Is there a bond in the 4fπ state of LiH³⁺?

An electron in ℝ³ has H = −½Δ − 3/r_A − 1/r_B in atomic units, with A and B fixed R apart. In ξ = (r_A+r_B)/R and η = (r_B−r_A)/R, the level that becomes 4f in the united atom, 4fπ, has axial angular momentum m = 1, no node in ξ and 2 nodes in η. With its energy E(R), does W = E + 3/R have a well, or dip under its limit at infinite R?

Bounds are rounded outwards (lower ones down, upper ones up), with distances after "good to" rounded up. The percentage and the limit on t come from the printed numbers, and are rounded down.

2pπ, 3dπ and 4fπ never cross, so at large R they end at −9/8 (n = 2 on A), −1/2 (n = 3 on A) and −9/32 (n = 4 on A), 4fπ with parabolic numbers n₁ = 0, n₂ = 2. There W ≈ −9/32 + 2/R − 4/R² − 8/R³ (uncertified), which repels at long range through the charges 1 and 2 of the fragments.

With E = −2p²/R², 2r_Ar_B(H−E) is the sum of X = −∂(ξ²−1)∂ + 1/(ξ²−1) + p²(ξ²−1) − 4Rξ on ξ > 1 and Y = −∂(1−η²)∂ + 1/(1−η²) + p²(1−η²) − 2Rη on |η| < 1. X's lowest eigenvalue α and Y's third β grow with p and cancel at the level, so 4fπ lies above a trial energy exactly when α + β > 0 there. On Laguerre and Legendre series, X and Y are diagonal plus a sum of squares. Dropping the squares beyond a cut gives exact floors under α and β, and zeroing the coefficients beyond it gives ceilings. At R = 8.5, cuts at N Laguerre and L Legendre terms give:
N | L | W ≥ | W ≤ | above −9/32?
2 | 4 | −0.442 | −0.090 | undecided
2 | 6 | −0.149 | −0.118 | yes
2 | 8 | −0.126 | −0.121 | yes
3 | 10 | −0.123 | −0.122 | yes

By the virial theorem the product RE falls as R grows, with slope −⟨−½Δ⟩. So a floor under E at R keeps W ≥ −9/32 inwards as far as (RE + 3)/(−9/32). From R = 80:
E(80) ≥ −0.295, so RW ≥ 80×(−0.295) + 3 = −20.6, good to 73.3.
E(73.3) ≥ −0.296, so RW ≥ 73.3×(−0.296) + 3 = −18.6968, good to 66.5.
E(66.5) ≥ −0.298, so RW ≥ 66.5×(−0.298) + 3 = −16.817, good to 59.8.
E(59.8) ≥ −0.3, so RW ≥ 59.8×(−0.3) + 3 = −14.94, good to 53.2.
E(53.2) ≥ −0.302, so RW ≥ 53.2×(−0.302) + 3 = −13.0664, good to 46.5.
E(46.5) ≥ −0.305, so RW ≥ 46.5×(−0.305) + 3 = −11.1825, good to 39.8.
E(39.8) ≥ −0.31, so RW ≥ 39.8×(−0.31) + 3 = −9.338, good to 33.3.
E(33.3) ≥ −0.316, so RW ≥ 33.3×(−0.316) + 3 = −7.5228, good to 26.8.
E(26.8) ≥ −0.325, so RW ≥ 26.8×(−0.325) + 3 = −5.71, good to 20.4.
E(20.4) ≥ −0.342, so RW ≥ 20.4×(−0.342) + 3 = −3.9768, good to 14.2.
E(14.2) ≥ −0.378, so RW ≥ 14.2×(−0.378) + 3 = −2.3676, good to 8.5.
E(8.5) ≥ −0.476, so RW ≥ 8.5×(−0.476) + 3 = −1.046, good to 3.8.
E(3.8) ≥ −0.536, so RW ≥ 3.8×(−0.536) + 3 = 0.9632, which isn't negative.
These 13 steps (0.1 s) prove W ≥ −9/32 for all R ≤ 80. They exclude neither a well above −9/32 nor one beyond 80. The 2/R alone would allow steps of 2/(9/32) ≈ 7.11; the first is 6.7, and the shortest but the last 4.7.

At R = 8.5, E ≤ −0.4750 lies at least 0.193 under −9/32, which is at least 54.6% of the repulsion 3/8.5. Multiplying both charges by t and dividing R by t multiplies E by t² and the repulsion by t³, so 4fπ would dip under its limit for t < 0.546.